The C3–Cl4 midpoint density in 1,2-dichloroethane from energy bounds alone

1,2-Dichloroethane, C₂H₄Cl₂, has the SMILES ClCCCl, whose order numbers its heavy atoms. The conformer taken has these (x, y, z) in Å and their images under x → −x and (y, z) → (−y, −z): Cl1 (0, 0.15, 2.15), C2 (0, −0.56, 0.51), H on C2 (0.89, −1.19, 0.41). Ĥ is the Coulomb Hamiltonian of 10 electrons (40 more are frozen) in 7 orbitals: 9ag² 9bu² 3bg² 3au² 10ag² of Hartree–Fock (RHF) in cc-pVDZ, and the span of their 2 most occupied MP2 natural virtuals. Its rounded integrals define a finite-basis problem, not the continuum one. Energies are in mEh, with totals counted from E(RHF) = −997.079 Eh. The Fock levels are 9ag −525, 9bu −460, 3bg −448, 3au −444, 10ag −439, 10bu 350 and 11ag 416. Percentages are uncertified weights of vectors in excitations i → a of the RHF determinant (only the largest are listed).

ψ is the lowest of 59 ¹Ag states (in C₂h), and A is the C3–Cl4 midpoint density, the density of all electrons halfway between those nuclei, averaged over its C₂h images (in a₀⁻³). Operators are projected on these states. Enclose ⟨A⟩ in ψ from the concavity of the lowest energy of Ĥ + λA, using a sharp floor under the second level and these trial states, found anew at each λ in fixed orbitals: Ritz vectors in the Hartree–Fock determinant's Krylov spaces. Bounds are rounded outwards. Widths are taken from the printed bounds; other table entries, intermediate steps and diagnostics use unrounded values.

As exceptions, the worked example's bounds on ⟨A⟩, its δ, each λ* and ratios quoted in the text come from the printed numbers. The Ritz bound U is rounded up, and Temple's L down.

Shell by shell, RHF gives 0.12987 (frozen electrons) + 2×0.03139 (9ag) + 2×0.00113 (9bu) + 2×0.00125 (10ag) ≈ 0.1974. A's spectrum lies between A₋ = 0.129 and A₊ = 0.243. With ψ as a trial state, the lowest ¹Ag level of Ĥ + λ(A − 0.197) obeys E₀(λ) ≤ E₀(0) + λ(⟨A⟩ − 0.197). So ⟨A⟩ is enclosed by a Ritz bound U ≥ E₀(0) and Temple's L = E − σ²/(β − E) ≤ E₀(±λ), where E and σ are a trial state's mean energy and spread. β is the second level (at λ = 0, 66% 9bu → 10bu) rounded down, and is proved by an untimed Cholesky factorization after lifting the lowest state. λ is in mEh per a₀⁻³.

Krylov 4 (4 functions) has U = −8.58112. At λ = 100, L = −8.595638 − 2.1186²/(476 + 8.595638) ≈ −8.60491, so ⟨A⟩ ≥ 0.197 + (−8.60491 + 8.58112)/100 ≈ 0.19676. At λ = −100, L = −8.594347 − 1.6418²/(474 + 8.594347) ≈ −8.59994, so ⟨A⟩ ≤ 0.197 + (−8.58112 + 8.59994)/100 ≈ 0.19719.
λ | E | σ | β | L | ⟨A⟩
−500 | −8.92053 | 1.49 | 470 | −8.92518 | ≤ 0.19769
−200 | −8.63508 | 1.48 | 473 | −8.63963 | ≤ 0.19730
−100 | −8.59435 | 1.64 | 474 | −8.59994 | ≤ 0.19719
−50 | −8.58428 | 1.75 | 475 | −8.59060 | ≤ 0.19719
−20 | −8.58156 | 1.81 | 475 | −8.58837 | ≤ 0.19737
0 | −8.58113 | 1.86 | 475 | −8.58830 | –
20 | −8.58180 | 1.91 | 475 | −8.58936 | ≥ 0.19658
50 | −8.58490 | 1.99 | 475 | −8.59307 | ≥ 0.19676
100 | −8.59564 | 2.12 | 476 | −8.60491 | ≥ 0.19676
200 | −8.63811 | 2.39 | 476 | −8.64992 | ≥ 0.19665
500 | −8.93557 | 3.18 | 479 | −8.95632 | ≥ 0.19624

Summed over excited states, the uncertified curvature −E₀″(0) is χ = 2×0.0113²/626 (60% 10ag → 11ag) + 2×0.0295²/744 (94% 9ag → 11ag) + … ≈ 2.79×10⁻⁶. If the uncertainty δ = U − L(0) = 0.00718 and χ stayed constant, ±λ would give a width of 2δ/λ + χλ, which is least, 0.00040, at λ* = √(0.01436/(2.79×10⁻⁶)) ≈ 72. Of the actual 0.00043, rounding aside, about 66% comes from curvature, 17% from the error of U and the rest from the errors of L.

For each trial space, trying round λ in a range set by λ*, the excitation gap and A's spread, and with the width in units of 0.000427, the distance from RHF's 0.197411 to the uncertified true 0.196984:
trial | dimension | ms each | δ | λ* | best λ tried | lower | upper | width
RHF | 1 | <0.1 | 23 | 4100 | ±2000 | 0.181 | 0.215 | 80
Krylov 2 | 2 | 0.4 | 0.75 | 730 | ±500 | 0.1946 | 0.1993 | 11
Krylov 4 | 4 | 0.8 | 0.0072 | 72 | ±100 | 0.19676 | 0.19719 | 1.0
Krylov 6 | 6 | 1 | 0.00035 | 16 | ±20 | 0.196937 | 0.197029 | 0.22

From Krylov 4 to Krylov 6, δ shrinks 21-fold and the width 4.7-fold. The RHF value, 0.1974109, is first excluded by Krylov 4, and Krylov 6 proves that correlation in this space lowers ⟨A⟩ by 0.000381 to 0.000474 a₀⁻³. Of the uncertified shift, −0.000427, changes of occupation (chiefly 9ag −0.006, 9bu −0.003, 10ag −0.002, 10bu +0.007 and 11ag +0.006) supply −0.000054. The other −0.000373 is off-diagonal, A_pq times the density matrix, with its largest terms from 9ag–11ag (2×0.0227×(−0.00623) ≈ −0.00028) and 10ag–11ag (2×0.00452×(−0.00650) ≈ −5.9×10⁻⁵).

Varying C2–C3 (moving its two sides rigidly), with new orbitals, Krylov 6 gives:
C2–C3 | RHF value | β − U | δ | λ | lower | upper
1.30 Å | 0.19722 | 480 | 0.00068 | ±20 | 0.19662 | 0.19675
1.51 Å | 0.19741 | 484 | 0.00035 | ±20 | 0.196937 | 0.197029
1.80 Å | 0.19745 | 492 | 0.00031 | ±20 | 0.197219 | 0.197294

So ⟨A⟩ rises at each step from 1.30 Å to 1.80 Å.